Ising model on the lattice of A15 chains, with J₁, J₂, J₃, W and h

The infinite lattice of A15 chains has sites (0,2,−1), (2,−1,0), (2,1,0), (0,2,1), (−1,0,2), (1,0,2), repeated with periods (4,0,0), (0,4,0) and (0,0,4), with metric R² = x² + y² + z². Each site has a spin σ = ±1, and H = Σ J σᵢσⱼ + Σ W σᵢσⱼσₖ − Σ h σᵢ, counting each pair once, with couplings labelled by symmetry class. W acts on every image of the equilateral triangle (2,1,0), (0,2,1), (1,0,2) (4/3 per site).

class | R² | example | pairs per site
1 | 4 | (2,−1,0) to (2,1,0) | 1
2 | 6 | (2,1,0) to (0,2,1) | 4
3 | 14 | (−2,1,0) to (1,0,2) | 8

Bound the ground-state energy per site, E₀, for (J₁, J₂, J₃, W, h) = (4, 1, −1, 1, 3), (6, −3, 1, −2, 9) and (8, 1, 7, −4, 1).

With spatial averages M = ⟨σ⟩, C = ⟨σᵢσⱼ⟩ and T = ⟨σᵢσⱼσₖ⟩, the energy per site is E = J₁C₁ + 4J₂C₂ + 8J₃C₃ + (4/3)WT − hM. An inequality that holds in every state of a small cluster can be averaged over all the cluster's symmetry images. That makes it a linear constraint on these moments in any configuration, periodic or not. Below, a, b, c, … are the values on a cluster's sites, in order, and brackets give the classes of their pairs. Each step adds a constraint that the last optimum violates, and minimizes E again. The steps were picked from a wider search, with the final certificate known.

For (4, 1, −1, 1, 3), E = −3M + 4C₁ + 4C₂ − 8C₃ + (4/3)T. Term by term, E ≥ −61/3 at the moments (M, C₁, C₂, C₃, T) = (1, −1, −1, 1, −1).
On the pair a (2,1,0), b (0,2,1) [in class 2], L₁ = ⟨(1−a)(1−b)⟩ = 1 − 2M + C₂ ≥ 0. It was −2 at the last optimum; now linear programming gives E ≥ −52/3 at (0, −1, −1, 1, −1).
On the triangle a (2,−1,0), b (2,1,0), c (−1,0,2) [ab in class 1; ac, bc in 3], ⟨(a+b−c)²⟩ = 3 + 2C₁ − 4C₃ ≥ 1, as the sum is odd, so L₂ = 1 + C₁ − 2C₃ ≥ 0. It was −2; now E ≥ −28/3 at (0, −1, −1, 0, −1).
On (2,1,0), (0,2,1), (1,0,2) [all pairs in class 2], (a+b+c)² ≥ 1 gives L₃ = 1 + 3C₂ ≥ 0. It was −2; now E ≥ −23/3 at (1/3, −1, −1/3, 0, −1).
On the tetrahedron a (2,−1,0), b (2,1,0), c (1,0,2), d (3,0,2) [ab, cd in 1; ac, ad, bc, bd in 2], ⟨(a+b+c+d−1)²⟩ = 5 − 8M + 4C₁ + 8C₂ ≥ 1, so L₄ = 1 − 2M + C₁ + 2C₂ ≥ 0. It was −4/3, but (1/3, 1/3, −1/3, 2/3, −1) still reaches −23/3.
On (−2,−1,0), (0,2,1), (1,0,2) [bc in 2; ab, ac in 3], (b+c−a)² ≥ 1 gives L₅ = 1 + C₂ − 2C₃ ≥ 0. It was −2/3; now E ≥ −41/6 at (1/2, 0, 0, 1/2, −1).
On (2,1,0), (0,2,1), (1,0,2), add these lines, whose means follow the arrows:
  −(a + b + c) → −3M
  −(ab + ac + bc) → −3C₂
  3abc → 3T
Over 2³ states the least sum is −3, so L₆ = 1 − M − C₂ + T ≥ 0. It was −1/2; now E ≥ −101/15 at (1/5, −1/5, −1/5, 2/5, −1).
On a (2,−1,0), b (2,1,0), c (0,2,1), d (1,0,2), e (3,0,2), add:
  c − (b + d) − 2(a + e) → −5M
  2(ab + de) → 4C₁
  4ae + 2(ad + be) + bd − (bc + cd) → 7C₂
  −2(ac + ce) → −4C₃
  bcd → T
Over 2⁵ states the least sum is −5, so L₇ = 5 − 5M + 4C₁ + 7C₂ − 4C₃ + T ≥ 0. It was −4/5; now E ≥ −19/3 at (1/7, −1/7, −1/7, 3/7, −1).
On a (2,−1,0), b (2,1,0), c (0,−2,1), d (4,2,1), e (1,0,2), f (3,0,2), add:
  c + d − (a + b + e + f) → −2M
  2(ab + ef) → 4C₁
  3(ae + bf) + 2(af + be) − (ac + bd + ce + df) → 6C₂
  −2(ad + bc + cf + de) → −8C₃
  ace + bdf → 2T
Over 2⁶ states the least sum is −6, so L₈ = 3 − M + 2C₁ + 3C₂ − 4C₃ + T ≥ 0. It was −4/7; now E ≥ −37/6 at (1/2, 0, 0, 1/2, −1/2).
The certificate is E + 37/6 = (7/4)L₂ + (5/6)L₄ + (5/6)L₅ + (5/8)L₆ + (17/24)L₈, in which no term is negative. From above, a search of periodic cells suggests σ = −1 only at (1,0,−2), (−2,−1,0), (2,5,0), (0,2,1), (3,0,2), (0,−2,3), with periods (4,4,4), (4,−4,4), (−4,4,4) (24-site cell). Per cell 12 of 24, 48 of 96 and 48 of 192 pairs are antiparallel, which matches the optimum, so E₀ = −37/6.
Relative to the ordering energy (a uniformly random configuration’s energy minus this one’s), 37/6, the gap went 230%, 181%, 51%, 24%, 24%, 11%, 9.2%, 2.7%, 0, and dropping one constraint reopens it to 57% (L₂), 2.7% (L₆) or 2.7% (L₈). Dropping just L₄ or L₅ costs nothing. For general couplings the multipliers are (2J₁ − 8J₂ − 8J₃ − 4W + h)/4 on L₂, (3h − 4W)/6 on L₄, (3h − 6J₁ − 24J₃ − 4W)/6 on L₅, (4W + 3h − 2J₁ − 8J₂ − 8J₃)/8 on L₆ and (6J₁ + 24J₂ + 24J₃ + 20W − 9h)/24 on L₈. Varying h alone, the proof holds for 4/3 ≤ h ≤ 44/9. Below 4/3 the structure is beaten by σ = −1 only where 2x + y + z ≡ 0, 5, 7 mod 8 (12-site cell), with moments (0, −1/3, −1/3, 1/3, 0).

For (6, −3, 1, −2, 9), E = −9M + 6C₁ − 12C₂ + 8C₃ − (8/3)T. With L₁ to L₈, E ≥ −113/3 at (1, −1, 1, −1, 1).
On (−2,1,0), (1,0,2) [in class 3], L₉ = ⟨(1−a)(1−b)⟩ = 1 − 2M + C₃ ≥ 0. It was −2; now E ≥ −86/3 at (0, −1, 1, −1, 1).
On (2,−1,0), (2,1,0), (1,0,2) [ab in 1; ac, bc in 2], (a+b−c)² ≥ 1 gives L₁₀ = 1 + C₁ − 2C₂ ≥ 0. It was −2; now E ≥ −50/3 at (0, −1, 0, −1, 1).
On (0,2,−1), (−2,−1,0), (1,0,2) [all pairs in class 3], (a+b+c)² ≥ 1 gives L₁₁ = 1 + 3C₃ ≥ 0. It was −2; now E ≥ −43/3 at (1/3, −2/3, 1/6, −1/3, 1).
On (2,−1,0), (2,1,0) [in class 1], L₁₂ = ⟨(1−a)(1−b)⟩ = 1 − 2M + C₁ ≥ 0. It was −1/3, but (1/3, −1/3, 1/3, −1/3, 1) still reaches −43/3.
On the tetrahedron a (2,−1,0), b (2,1,0), c (0,2,1), d (1,0,2), add:
  d − (b + c) − 2a → −3M
  2ab → 2C₁
  bc − (bd + cd) − 2ad → −3C₂
  2ac → 2C₃
  −bcd → −T
Over 2⁴ states the least sum is −3, so L₁₃ = 3 − 3M + 2C₁ − 3C₂ + 2C₃ − T ≥ 0. It was −4/3; now E ≥ −113/9 at (1/3, 1, 1, −1/3, 1/3).
On a (0,2,−1), b (−2,1,0), c (2,1,0), d (0,2,1), e (−1,0,2), f (1,0,2), add:
  b + c − (e + f) − 2a → −2M
  2(ad + ef) → 4C₁
  −(bd + be + cd + cf + de + df) − 2(ab + ac) → −10C₂
  2(ae + af) → 4C₃
  −(bde + cdf) → −2T
Over 2⁶ states the least sum is −6, so L₁₄ = 3 − M + 2C₁ − 5C₂ + 2C₃ − T ≥ 0. It was −4/3; now E ≥ −97/9 at (1/3, −1/3, 1/3, −1/3, −1/3).
On a (1,0,−2), b (−2,−1,0), c (−2,1,0), d (2,1,0), e (0,2,1), f (1,0,2), add:
  d − 3(e + f) − 4(a + b + c) → −17M
  2bc → 2C₁
  2ce + ef − (de + df) − 2ad → −C₂
  4ac + 2(ab + ae + be + bf + cf) → 14C₃
  2af − 2cd → 0, in a further class 4, with R² = 16
  def → T
Over 2⁶ states the least sum is −9, so L₁₅ = 9 − 17M + 2C₁ − C₂ + 14C₃ + T ≥ 0. It was −8/3; now E ≥ −21/2 at (1/2, 0, 1/2, 0, 0).
The certificate is E + 21/2 = (1/8)L₆ + (3/4)L₉ + (65/48)L₁₃ + (37/24)L₁₄ + (5/48)L₁₅. Take σ = −1 only at (−2,1,0), (2,3,0), (0,2,1), (−1,0,2), (1,4,2), (0,−2,3), with periods (4,4,4), (4,−4,4), (−4,4,4) (24-site cell). Per cell 12 of 24, 24 of 96 and 96 of 192 pairs are antiparallel, which matches the optimum, so E₀ = −21/2.
Relative to the ordering energy, 21/2, the gap went 259%, 173%, 59%, 37%, 37%, 20%, 2.6%, 0, and dropping one constraint reopens it to 2.9% (L₉), 4.4% (L₁₃), 20% (L₁₄) or 2.6% (L₁₅). Dropping just L₆ costs nothing. As C₃ = −(1/4)L₆ − (1/2)L₉ − (3/8)L₁₃ + (1/4)L₁₄ + (1/8)L₁₅, any configuration within ε of E₀ has −2ε ≤ C₃ ≤ (6/5)ε.

For (8, 1, 7, −4, 1), E = −M + 8C₁ + 4C₂ + 56C₃ − (16/3)T. With L₁ to L₁₅, E ≥ −33 at (−1/3, −1, −1/3, −1/3, 1).
On the sites of L₂, (a+b+c)² ≥ 1 gives L₁₆ = 1 + C₁ + 2C₃ ≥ 0. It was −2/3; now E ≥ −28 at (0, −1/3, −1/3, −1/3, 1).
On a (1,0,−2), b (0,2,−1), c (−2,−1,0), d (−2,1,0), e (2,1,0), f (0,2,1), g (1,0,2), add:
  −(a + b + f + g) − 2c → −6M
  2(bf + cd) → 4C₁
  ab + be + ef + fg − (ae + eg) → 2C₂
  4(ac + bc + cf + cg) + 2(ad + af + bg + dg) → 24C₃
  2ag − 2de → 0, in class 4
  −(abe + efg) → −2T
Over 2⁷ states the least sum is −10, so L₁₇ = 5 − 3M + 2C₁ + C₂ + 12C₃ − T ≥ 0. It was −1; now E ≥ −83/3 at (−1/3, −1/3, −1/3, −1/3, 1).
On a (−1,0,−2), b (1,0,−2), c (0,2,−1), d (−2,−1,0), e (−2,1,0), f (2,1,0), g (0,−2,1), k (0,2,1), l (1,0,2), add:
  a + b + f + k − l → 3M
  4ab + 2(ck + de) → 8C₁
  2(ad + ae + bf) + ac + bc + fk − (fl + kl) → 7C₂
  3(ag + bg + eg + fg) + 2(af + ak + bd + be + bk + cd + dk + dl + el) → 30C₃
  −fkl − 3(ace + bcf) → −7T
Over 2⁹ states the least sum is −15, so L₁₈ = 15 + 3M + 8C₁ + 7C₂ + 30C₃ − 7T ≥ 0. It was −8; now E ≥ −632/27 at (0, −1/3, 2/9, −1/3, 5/9).
On a (1,0,−2), b (0,2,−1), c (−2,−1,0), d (−2,1,0), e (2,1,0), f (0,−2,1), g (0,2,1), k (−1,0,2), l (1,0,2), add:
  3c + 2(a + b) + d + f + g → 10M
  4bg + 2(cd + kl) → 8C₁
  2ab + cf + ck − (dg + dk + fk + gk) − 2(bd + eg + fl) → −6C₂
  8ac + 6(bc + cg) + 4(ad + af + ag + cl) + 2(bk + bl + df + ef + ek) → 46C₃
  −dgk − 2egl − 3cfk − 4abe → −10T
Over 2⁹ states the least sum is −24, so L₁₉ = 12 + 5M + 4C₁ − 3C₂ + 23C₃ − 5T ≥ 0. It was −4/9; now E ≥ −70/3 at (0, −1/3, 1/6, −1/3, 1/2).
The certificate is E + 70/3 = (263/36)L₁₁ + (5/4)L₁₆ + (79/72)L₁₇ + (35/72)L₁₈ + (1/6)L₁₉. Take σ = −1 only at (−1,0,−6), (0,−2,−5), (0,2,−5), (2,3,−4), (1,4,−2), (0,2,−1), (0,6,−1), (−2,−3,0), (−2,1,0), (2,1,0), (6,1,0), (−2,3,0), (2,3,0), (6,3,0), (2,7,0), (0,−6,1), (0,−2,1), (−4,2,1), (0,2,1), (4,2,1), (−1,−4,2), (1,−4,2), (1,0,2), (7,0,2), (0,−2,3), (0,6,3), (2,−1,4), (2,1,4), (4,2,5), (1,0,6), (3,0,6), (2,1,8), with periods (−4,4,4), (8,4,4), (0,8,−8) (72-site cell). Per cell 40 of 72, 112 of 288 and 384 of 576 pairs are antiparallel, and the moments are (1/9, −1/9, 2/9, −1/3, 1/2), so −70/3 ≤ E₀ ≤ −193/9. The gap, (5/4)·(2/9) + (79/72)·(1/6) + (35/72)·(5/2) + (1/6)·(23/18) = 17/9, comes from L₁₆ = 2/9, L₁₇ = 1/6, L₁₈ = 5/2 and L₁₉ = 23/18. The search did not close it.
Relative to the ordering energy, 193/9, the gap went 54%, 31%, 29%, 9.2%, 8.8%, and dropping one constraint widens it to 52% (L₁₁), 11% (L₁₆), 12% (L₁₇), 20% (L₁₈) or 9.2% (L₁₉). The simpler choice of σ = −1 only at (3,0,−2), (0,2,−1), (−2,1,0), (2,1,0), (−2,3,0), (2,3,0), (0,−2,1), (0,2,1), (4,2,1), (−1,0,2), (0,−2,3), (0,2,3), with periods (4,4,4), (4,−4,4), (−4,4,4) (24-site cell) has moments (0, 0, 1/6, −1/3, 1/2), so the certificate's nonzero terms are L₁₆ = 1/3, L₁₇ = 2/3, L₁₈ = 8/3 and L₁₉ = 4/3, and it lies (5/4)·(1/3) + (79/72)·(2/3) + (35/72)·(8/3) + (1/6)·(4/3) = 8/3 above the lower bound.

The searches whose results were kept took 3 s.